Sturmian bounds for H₇⁶⁺ as a piece of the simple cubic lattice

Nuclei 1–7, each of charge 1, are fixed at (0,0,0), (0,0,1), (1,0,0), (1,0,1), (1,1,0), (1,1,1) and (2,1,1), in units of 1.5. An electron in ℝ³, at distances r₁, …, r₇ from them, has H = −½Δ − 1/r₁ − … − 1/r₇ in atomic units. We enclose its ground energy E.

Bounds are rounded outwards (lower ones down, upper ones up), and the ratios Mv/v up for E's lower bound and down for its upper one. Gaps and percentages of −E come from the printed bounds.

The point group is C₁, and no two sites are equivalent. The table gives the distances Rᵢⱼ, the potential of the other charges Zⱼ, and ⟨H⟩ (rounded up) in each nucleus's own 1s orbital. Distances, overlaps and matrices are shown rounded, but used unrounded.
site | to 1 | to 2 | to 3 | to 4 | to 5 | to 6 | to 7 | Σ Zⱼ/Rᵢⱼ | 1s energy
1 | 0 | 1.5 | 1.5 | 2.12 | 2.12 | 2.60 | 3.67 | 2.93 | −3.21
2 | 1.5 | 0 | 2.12 | 1.5 | 2.60 | 2.12 | 3.35 | 2.96 | −3.24
3 | 1.5 | 2.12 | 0 | 1.5 | 1.5 | 2.12 | 2.60 | 3.33 | −3.52
4 | 2.12 | 1.5 | 1.5 | 0 | 2.12 | 1.5 | 2.12 | 3.41 | −3.60
5 | 2.12 | 2.60 | 1.5 | 2.12 | 0 | 1.5 | 2.12 | 3.13 | −3.39
6 | 2.60 | 2.12 | 2.12 | 1.5 | 1.5 | 0 | 1.5 | 3.33 | −3.52
7 | 3.67 | 3.35 | 2.60 | 2.12 | 2.12 | 1.5 | 0 | 2.56 | −2.92
Site 4 gives E ≤ −3.60, and merging all 7 units of charge gives E ≥ −24.5.

In the inner product of −½Δ + k²/2, k/rᵢ = Σₙ Pᵢₙ/n, where Pᵢₙ projects on the n² Sturmians of shell n about site i (hydrogen orbitals, all with exponent k). So H ≥ −k²/2 exactly when K = Σ ZᵢPᵢₙ/n is at most k (Birman–Schwinger). Past shell N, replacing 1/n by 1/(N+1) raises K and gives a lower bound on E, while replacing it by 0 gives an upper bound. As Σₙ Pᵢₙ = 1, either leaves a finite matrix.

For N = 1, K ≤ 3.5 + ½Σ ZᵢPᵢ₁, and that sum's nonzero eigenvalues are those of Mᵢⱼ = S(Rᵢⱼ)Zⱼ, with the overlap S(R) = (1+kR)e^(−kR). For a positive v, the top one lies between the least and greatest (Mv)ᵢ/vᵢ (Collatz–Wielandt). At k = 4.1, S(1.5) = 0.015, S(2.12) = 0.0016 and the rest are under 0.0005. Here are M and a v:
M | 1 | 2 | 3 | 4 | 5 | 6 | 7 | v | Mv/v
1 | 1 | 0.015 | 0.015 | 0.002 | 0.002 | <0.001 | <0.001 | 1 | 1.035
2 | 0.015 | 1 | 0.002 | 0.015 | <0.001 | 0.002 | <0.001 | 1 | 1.035
3 | 0.015 | 0.002 | 1 | 0.015 | 0.015 | 0.002 | <0.001 | 1 | 1.050
4 | 0.002 | 0.015 | 0.015 | 1 | 0.002 | 0.015 | 0.002 | 1 | 1.051
5 | 0.002 | <0.001 | 0.015 | 0.002 | 1 | 0.015 | 0.002 | 1 | 1.036
6 | <0.001 | 0.002 | 0.002 | 0.015 | 0.015 | 1 | 0.015 | 1 | 1.050
7 | <0.001 | <0.001 | <0.001 | 0.002 | 0.002 | 0.015 | 1 | 1 | 1.019
So K ≤ 3.5 + 1.051/2 ≤ 4.1, and E ≥ −8.405.
For the upper bound, K ≥ Σ ZᵢPᵢ₁. At k = 1.8, S(1.5) = 0.249, S(2.12) = 0.106, S(2.60) = 0.053, S(3.35) = 0.017 and S(3.67) = 0.010. Here are M and a v:
M | 1 | 2 | 3 | 4 | 5 | 6 | 7 | v | Mv/v
1 | 1 | 0.249 | 0.249 | 0.106 | 0.106 | 0.053 | 0.010 | 4 | 1.871
2 | 0.249 | 1 | 0.106 | 0.249 | 0.053 | 0.106 | 0.017 | 4 | 1.889
3 | 0.249 | 0.106 | 1 | 0.249 | 0.249 | 0.106 | 0.053 | 5 | 1.868
4 | 0.106 | 0.249 | 0.249 | 1 | 0.106 | 0.249 | 0.106 | 5 | 1.929
5 | 0.106 | 0.053 | 0.249 | 0.106 | 1 | 0.249 | 0.106 | 4 | 1.991
6 | 0.053 | 0.106 | 0.106 | 0.249 | 0.249 | 1 | 0.249 | 5 | 1.829
7 | 0.010 | 0.017 | 0.053 | 0.106 | 0.106 | 0.249 | 1 | 3 | 1.856
So K reaches 1.829 ≥ 1.8, and E ≤ −1.62.

More shells, with k tuned, give these bounds in interval arithmetic.
N | functions | tail 7/(N+1) | lower | upper | gap/(−E) | time
1 | 7 | 7/2 | −8.10 | −1.69 | 150% | 50 ms
2 | 35 | 7/3 | −5.02 | −2.75 | 53% | 40 ms
3 | 98 | 7/4 | −4.41 | −3.61 | 19% | 50 ms
4 | 210 | 7/5 | −4.31 | −4.07 | 5.6% | 90 ms
6 | 637 | 1 | −4.277 | −4.244 | 0.77% | 0.4 s
8 | 1428 | 7/9 | −4.271 | −4.256 | 0.35% | 1.9 s
9 | 1995 | 7/10 | −4.2690 | −4.2593 | 0.23% | 3.7 s
From N = 6 to 9 the gap falls like N^−3.0. The upper bound passes site 4's −3.60 by N = 3. An uncertified Ritz calculation in 337 Gaussians gives −4.2656.

A cut only misprices the weight beyond it. Here, uncertified, are the N = 9 trial state's weights ⟨Pᵢₙ⟩ in percent, the Gaussians' ⟨1/rᵢ⟩ = −∂E/∂Zᵢ, and the same derivative of the N = 2 lower bound.
site | n=1 | 2 | 3 | 4 | 5 | 6 | n>6 | ⟨1/rᵢ⟩ | at N=2
1 | 5.8 | 18.1 | 32.8 | 28.5 | 10.5 | 2.2 | 2.1 | 0.624 | 1.06
2 | 6.5 | 19.8 | 34.3 | 27.8 | 8.7 | 1.2 | 1.7 | 0.647 | 1.07
3 | 17.8 | 33.7 | 32.5 | 12.7 | 1.7 | 0.6 | 1.0 | 0.863 | 1.28
4 | 21.9 | 36.7 | 29.9 | 9.2 | 1.0 | 0.5 | 0.8 | 0.927 | 1.32
5 | 11.2 | 27.1 | 35.7 | 20.2 | 3.6 | 0.8 | 1.4 | 0.748 | 1.12
6 | 15.5 | 30.2 | 32.6 | 16.7 | 3.1 | 0.7 | 1.2 | 0.815 | 1.20
7 | 1.8 | 8.5 | 24.0 | 33.5 | 21.8 | 6.7 | 3.7 | 0.495 | 0.918
So ⟨−½Δ⟩ ≈ −4.266 + 0.624 + 0.647 + 0.863 + 0.927 + 0.748 + 0.815 + 0.495 ≈ 0.85. Cutting only some sites from 6 shells to 2 drops the lower bound from −4.277 to −4.433 for {7} (3.7% of −E), −4.375 for {1} (2.3%), −4.363 for {2} (2.0%), −4.334 for {5} (1.3%), −4.326 for {6} (1.2%), −4.314 for {3} (0.87%) and −4.304 for {4} (0.63%).

Taking one nucleus away, with the others fixed, releases its repulsion less the rise in E:
removed | N | new E | repulsion lost | net energy released
1 | 9 | [−3.7171, −3.7088] | [2.9332, 2.9333] | [2.373, 2.392]
2 | 12 | [−3.6945, −3.6907] | [2.9591, 2.9592] | [2.380, 2.395]
3 | 7 | [−3.548, −3.528] | [3.3277, 3.3278] | [2.586, 2.617]
4 | 7 | [−3.497, −3.477] | [3.4142, 3.4143] | [2.622, 2.652]
5 | 7 | [−3.626, −3.606] | [3.1324, 3.1325] | [2.469, 2.500]
6 | 7 | [−3.593, −3.572] | [3.3277, 3.3278] | [2.630, 2.662]
7 | 12 | [−3.8087, −3.8053] | [2.5646, 2.5647] | [2.100, 2.115]
These bounds don't decide whether losing 4 or 6 releases most.